Enclosing the natural occupation numbers of boratabenzene

Boratabenzene, C₅H₆B⁻, is the planar ring BH–CH–CH–CH–CH–CH, numbered 1 to 6 in that order. The ring atoms lie on a circle in the yz plane, with z pointing from its centre to B1 and numbers increasing from +z towards +y, and outside bonds are radial. Its bonds, and their symmetric copies, are B1–C2 = 1.52, C2–C3 = 1.40, C3–C4 = 1.41, B–H = 1.19 and C–H = 1.09 Å. Ĥ is the Coulomb Hamiltonian of 6 π electrons (36 more are frozen) in 6 orbitals: π₁² π₂² π₃² of Hartree–Fock (RHF) in cc-pVDZ, and the 3 virtual π combinations closest to the STO-3G space. Its rounded integrals define a finite-basis problem, not the continuum one. Energies are in mEh, with totals counted from E(RHF) = −217.524 Eh. The Fock levels are π₁ −270 (28% on C4), π₂ −132 (26% each on C3 and C5), π₃ −67 (32% on C4), π₄ 456 (26% each on C2 and C6), π₅ 481 (41% on B1) and π₆ 682 (29% on B1). Percentages are uncertified weights of orbitals on atoms and, below, of vectors in excitations i → a of the RHF determinant (only the largest are listed).

ψ is the lowest of 95 ¹A₁ states (in C₂v), and n₁ ≥ … ≥ n₆ are the eigenvalues of its spin-summed one-electron density matrix. Given sharp floors L under its energy and β under the next level, bound them from the energies E and occupations of trial states φ: Ritz vectors in the Hartree–Fock determinant's Krylov spaces. Bounds are rounded outwards. Widths are taken from the printed bounds; other table entries, intermediate steps and diagnostics use unrounded values.

As an exception, sums of occupations come from their rounded bounds. The margin (±) from Weyl's inequality is rounded up.

The second ¹A₁ level (71% π₃ → π₅), rounded down, is β = 278. A verified Cholesky factorization of Ĥ − β plus a rank-one term proves that only ψ lies below it (this step needs the whole matrix, and is not timed below). A converged Temple bound gives L ≈ −53.313. By Eckart, the angle between φ and ψ has sin²θ ≤ (E − L)/(β − L). Half of any orbital's occupation is a probability, sin²α, and no measurement separates two states by more than their angle, so α moves by at most θ. By min–max this holds for each n_k.

Krylov 2 lies 5.9254 above L, so θ ≤ arcsin √(5.9254/331.313) ≈ 0.1342. Its n₄ = 0.0441 has α = 0.1491, so ψ's lies between 2 sin²(0.1491 − θ) and 2 sin²(0.1491 + θ), in [0.0004, 0.1562]. Its n₃ = 1.9601 has α = 1.4291, so ψ's lies between 2 sin²(1.4291 − θ) and 2 sin²(1.4291 + θ), in [1.851, 2]. Weyl's inequality with the trace distance gives only n₄ = 0.0441 ± 0.268, which does not even prove it positive. The last column divides by the uncertified true n₄ = 0.0660.
φ | dimension | ms to find φ | E − L | θ ≤ | true θ (uncertified) | n₃ of φ | of ψ | n₄ of φ | of ψ | width/n₄
RHF | 1 | <0.1 | 53.3 | 0.413 | 0.27 | 2 | [1.678, 2] | 0 | [0, 0.322] | 4.9
Krylov 2 | 2 | 0.1 | 5.93 | 0.135 | 0.091 | 1.9601 | [1.851, 2] | 0.0441 | [0.0004, 0.1562] | 2.4
Krylov 4 | 4 | 0.2 | 0.302 | 0.0302 | 0.024 | 1.9416 | [1.919, 1.961] | 0.0659 | [0.046, 0.090] | 0.67
Krylov 6 | 6 | 0.2 | 0.0319 | 0.00981 | 0.0082 | 1.9401 | [1.933, 1.947] | 0.0665 | [0.059, 0.074] | 0.23
Krylov 8 | 8 | 0.3 | 0.00180 | 0.00234 | 0.0016 | 1.9404 | [1.9387, 1.9420] | 0.0659 | [0.0642, 0.0676] | 0.052

With Krylov 8's θ ≤ 0.00234:
occupation | φ's natural orbital | in φ | α | in ψ
n₁ | 93% π₁ | 1.9714 | 1.4509 | [1.9702, 1.9725]
n₂ | 93% π₃ | 1.9476 | 1.4083 | [1.9461, 1.9492]
n₃ | 100% π₂ | 1.9404 | 1.3973 | [1.9387, 1.9420]
n₄ | 100% π₄ | 0.0659 | 0.1825 | [0.0642, 0.0676]
n₅ | 95% π₅ | 0.0521 | 0.1622 | [0.0506, 0.0537]
n₆ | 95% π₆ | 0.0226 | 0.1064 | [0.0215, 0.0236]

The weak occupations, from n₄ on, add up to [0.1363, 0.1449], while 6 less the others gives [0.1363, 0.1450]. Between 0.02 and 1.98, a common rule for choosing active orbitals, lie n₁ to n₆, and provably no others. Lowering L by 0.1 would widen n₄ to [0.053, 0.079], by 1 to [0.032, 0.111] and by 10 to [0.0002, 0.2411].